The spin of three strongly repelling electrons on a seven-site cluster with 14 bonds

The seven sites have one orbital each, and the 14 bonds are 1–2–…–7, 1–3, 1–4, 1–5, 1–6, 1–7, 3–5, 3–7 and 5–7. The Hamiltonian is H = −t Σ hᵢⱼ + U Σ nᵢ↑nᵢ↓, where hᵢⱼ = Σσ (c†ᵢσ cⱼσ + h.c.) hops along a bond. Here t = −1, so energies are in units of |t|.

This finite Hubbard model holds three electrons, and E(S) is its lowest energy with total spin S. Which spin does the ground state have at large U, and from which U on can that be proved?

Each U that suffices for the proof is rounded up, as are bounds marked ≤, and any U up to which a trial state wins is rounded down. Ratios and percentages come from the printed numbers.

The one-electron levels are −2, −1.6724, −1.2451, −0.5109, 0.2517, 0.8664 and 4.3102. The fully polarized state fills the lowest three, for an energy of −4.9175 at any U. Let T be the hopping, P project on states with no doubly occupied site, and Q = 1 − P. At U = ∞ only PTP is left.

S | multiplets in P | in Q | lowest of T | lowest of PTP
1/2 | 70 | 42 | −5.6724 | −4.7747
3/2 | 35 | 0 | −4.9175 | −4.9175

The quartet wins at U = ∞, and since that state feels no repulsion, its energy E* ≈ −4.9175 is an upper bound at every U. For another spin, let γ be the height of PTP above E*, and κ the depth of T below E*, so that Q(H − E*)Q ≥ U − κ. With B = QTP, the Schur complement shows that this spin lies above E* once U > κ + ‖B(PTP − E*)⁻¹B†‖, and more crudely once U > κ + ‖B‖²/γ. For S = 1/2 the crude value is about 0.7549 + 19.91/0.1428. Keeping all of QHQ gives the exact U at which the spin passes E*. Each value is rounded up and verified (0.02 s in all), and covers every larger U.

S | κ | γ | ‖B‖² | U that suffices: crude | with the resolvent | with all of QHQ
1/2 | 0.7549 | 0.1428 | 19.91 | 141 | 16.5 | 12.3

So the ground state is a quartet for every U ≥ 12.3. The crude test asks for 11 times that, and the resolvent for 1.34 times. Trial states show where full polarization fails. Moving the top electron to the lowest orbital with its spin reversed gains 0.7549, and costs U times the double occupancy Σ⟨nᵢ↑⟩⟨nᵢ↓⟩ = 0.357×0.200 + 0.202×0.200 + 0.421×0.200 + 0.254×0.200 + 0.213×0.200 ≈ 0.289. A Gutzwiller factor g on the doubly occupied amplitudes trades one for the other.

g | ⟨T⟩ − E* ≤ | double occupancy ≤ | beats E* for U <
1 | −0.7549 | 0.28949 | 2.60
0.7 | −0.6402 | 0.16642 | 3.84
0.5 | −0.4081 | 0.09245 | 4.41
0.3 | −0.0324 | 0.03538 | 0.91
0.2 | 0.2077 | 0.01604 | never

The best state with one reversed spin beats E* up to U = 12.2. The threshold for full polarization therefore lies between 12.2 and 12.3. The table's best Gutzwiller state gets to 36% of the latter. Uncertified values of E(S) − E*, for the spins that depend on U, are:

U | S = 1/2
0.5 | −0.625
1 | −0.520
2 | −0.369
5 | −0.151
10 | −0.027
20 | 0.051
50 | 0.104

Other electron numbers N < 7 go the same way.

N | E* | other S | κ | γ | ‖B‖² | U with the resolvent | with all of QHQ
2 | −3.6724 (S = 1) | 0 | 0.3276 | 0.2513 | 18.16 | 7.36 | 3.36
4 | −5.4283 (S = 2) | 0 | 1.9165 | 0.2238 | 24.40 | 24.5 | 19.9
4 | the same | 1 | 1.4892 | 0.0154 | 20.69 | 234 | 230
5 | −5.1766 (S = 5/2) | 1/2 | 3.4133 | 0.2008 | 25.30 | 31.7 | 26.2
5 | the same | 3/2 | 2.2518 | 0.1225 | 20.89 | 36.2 | 31.8
6 | −4.3102 (S = 3) | 0 | 5.5248 | 0.7264 | 26.72 | 24.6 | 17.7
6 | the same | 1 | 4.7906 | 0.3619 | 24.88 | 29.9 | 23.7
6 | the same | 2 | 2.8665 | 0.1001 | 18.67 | 43.4 | 39.1